Intermediate Hamiltonians for a power-law potential

In the continuum in three dimensions, H = −∇² + V(r) (ħ = 1, mass ½), with V(r) = r^(5/2). Bound the lowest level E with ℓ = 0 and with ℓ = 1, by splitting off a solvable harmonic Hamiltonian H₀ and projecting the rest on N functions. Errors, in brackets, are relative to the kinetic energy.

Bounds are rounded outwards (lower ones down, upper ones up). Errors come from the printed numbers.

Write H = H₀ + W with W > 0. By Cauchy–Schwarz, W ≥ Σ|i⟩(B⁻¹)ᵢⱼ⟨j| for any N functions, where Bᵢⱼ = ⟨i|1/W|j⟩. Bazley takes H₀'s lowest eigenstates, so the levels are bounded below by those of an N×N matrix, but capped at the first level of H₀ that is left out. Ritz's upper bound uses ⟨i|W|j⟩ in place of B⁻¹. Integrals and eigenvalues are enclosed in interval arithmetic, and errors are measured from the middle of a validated node count's interval. The tables give that matrix's lowest eigenvalue, the cap, and the resulting bounds.

For ℓ = 0, 3.24223231 < E < 3.24223232, with a kinetic energy near 1.80, and the next level is between 8.313280 and 8.313281, with a kinetic energy near 4.62. The base potential r² − 0.6 leaves W = 0.6 − r² + r^(5/2). H₀'s levels begin 2.4, 6.4 and 10.4, and its first two reduced radial functions are r e^(−r²/2) and (1 − 2r²/3)r e^(−r²/2). In the first, ⟨1/W⟩ ≈ 1.3909858, whose inverse 0.718915 replaces ⟨W⟩ ≈ 0.914839. For N = 2, with normalized functions, B ≈ [[1.390986, 0.4721390], [0.4721390, 0.8493962]] and B⁻¹ ≈ [[0.886096, −0.492538], [−0.492538, 1.45109]].
N | matrix's lowest | cap | lower | Ritz | lower, next level
1 | 3.119 | 6.4 | 3.11 (7.3%) | 3.315 (4.0%) | 6.40 (41%)
2 | 3.23356 | 10.4 | 3.2335 (0.49%) | 3.24292 (0.038%) | 7.90 (8.9%)
3 | 3.23663 | 14.4 | 3.2366 (0.31%) | 3.24290 (0.037%) | 8.289 (0.53%)
4 | 3.24102 | 18.4 | 3.2410 (0.068%) | 3.24238 (0.0082%) | 8.302 (0.24%)
6 | 3.2421475 | 26.4 | 3.242147 (0.0047%) | 3.2422371 (0.00027%) | 8.3119 (0.030%)

Lowering the base to r² − 6.6 makes W more nearly constant, but lowers the caps. In its lowest state, ⟨1/W⟩ ≈ 0.145652, whose inverse 6.86568 replaces ⟨W⟩ ≈ 6.91484. For N = 2, with normalized functions, B ≈ [[0.145651977, 0.0107499521], [0.0107499521, 0.125260536]] and B⁻¹ ≈ [[6.9094458, −0.59297376], [−0.59297376, 8.0342498]].
N | matrix's lowest | cap | lower | Ritz | lower, next level
1 | 3.2657 | 0.4 | 0.40 (158%) | 3.315 (4.0%) | 0.40 (171%)
2 | 3.2417296 | 4.4 | 3.24172 (0.028%) | 3.24292 (0.038%) | 4.40 (85%)
3 | 3.241745 | 8.4 | 3.24174 (0.027%) | 3.24290 (0.037%) | 8.31229 (0.021%)
4 | 3.242083 | 12.4 | 3.24208 (0.0085%) | 3.24238 (0.0082%) | 8.31240 (0.019%)
6 | 3.24222198 | 20.4 | 3.242221 (0.00063%) | 3.2422371 (0.00027%) | 8.31308 (0.0043%)
The cap sets the lower bound on E at N = 1.
The lowered base gives the better lower bound on E at N = 2, 3, 4 and 6.

For ℓ = 1, 5.63892660 < E < 5.63892661, with a kinetic energy near 3.13, and the next level is between 10.937709 and 10.937710, with a kinetic energy near 6.08. With the base r² − 0.6, H₀'s levels begin 4.4, 8.4 and 12.4, and its first two reduced radial functions are r²e^(−r²/2) and (1 − 2r²/5)r²e^(−r²/2). In the first, ⟨1/W⟩ ≈ 1.005486, whose inverse 0.994544 replaces ⟨W⟩ ≈ 1.42721. For N = 2, with normalized functions, B ≈ [[1.005486, 0.4644371], [0.4644371, 0.7482403]] and B⁻¹ ≈ [[1.39430, −0.865448], [−0.865448, 1.87366]].
N | matrix's lowest | cap | lower | Ritz | lower, next level
1 | 5.395 | 8.4 | 5.39 (8.0%) | 5.83 (6.1%) | 8.40 (42%)
2 | 5.63290 | 12.4 | 5.6329 (0.19%) | 5.6416 (0.085%) | 10.43 (8.4%)
3 | 5.63339 | 16.4 | 5.6333 (0.18%) | 5.63952 (0.019%) | 10.868 (1.1%)
4 | 5.63726 | 20.4 | 5.6372 (0.055%) | 5.63915 (0.0071%) | 10.9297 (0.13%)
6 | 5.6388525 | 28.4 | 5.638852 (0.0024%) | 5.6389327 (0.00019%) | 10.9358 (0.031%)

Lowering the base to r² − 6.6 makes W more nearly constant, but lowers the caps. In its lowest state, ⟨1/W⟩ ≈ 0.1368747, whose inverse 7.30595 replaces ⟨W⟩ ≈ 7.42721. For N = 2, with normalized functions, B ≈ [[0.136874678, 0.0156723057], [0.0156723057, 0.116623575]] and B⁻¹ ≈ [[7.4201274, −0.99714406], [−0.99714406, 8.7085956]].
N | matrix's lowest | cap | lower | Ritz | lower, next level
1 | 5.7060 | 2.4 | 2.40 (103%) | 5.83 (6.1%) | 2.40 (140%)
2 | 5.638363 | 6.4 | 5.63836 (0.018%) | 5.6416 (0.085%) | 6.40 (75%)
3 | 5.638464 | 10.4 | 5.63846 (0.015%) | 5.63952 (0.019%) | 10.40 (8.8%)
4 | 5.638710 | 14.4 | 5.63871 (0.0069%) | 5.63915 (0.0071%) | 10.93697 (0.012%)
6 | 5.6389158 | 22.4 | 5.638915 (0.00037%) | 5.6389327 (0.00019%) | 10.93741 (0.0049%)
The cap sets the lower bound on E at N = 1.
The lowered base gives the better lower bound on E at N = 2, 3, 4 and 6.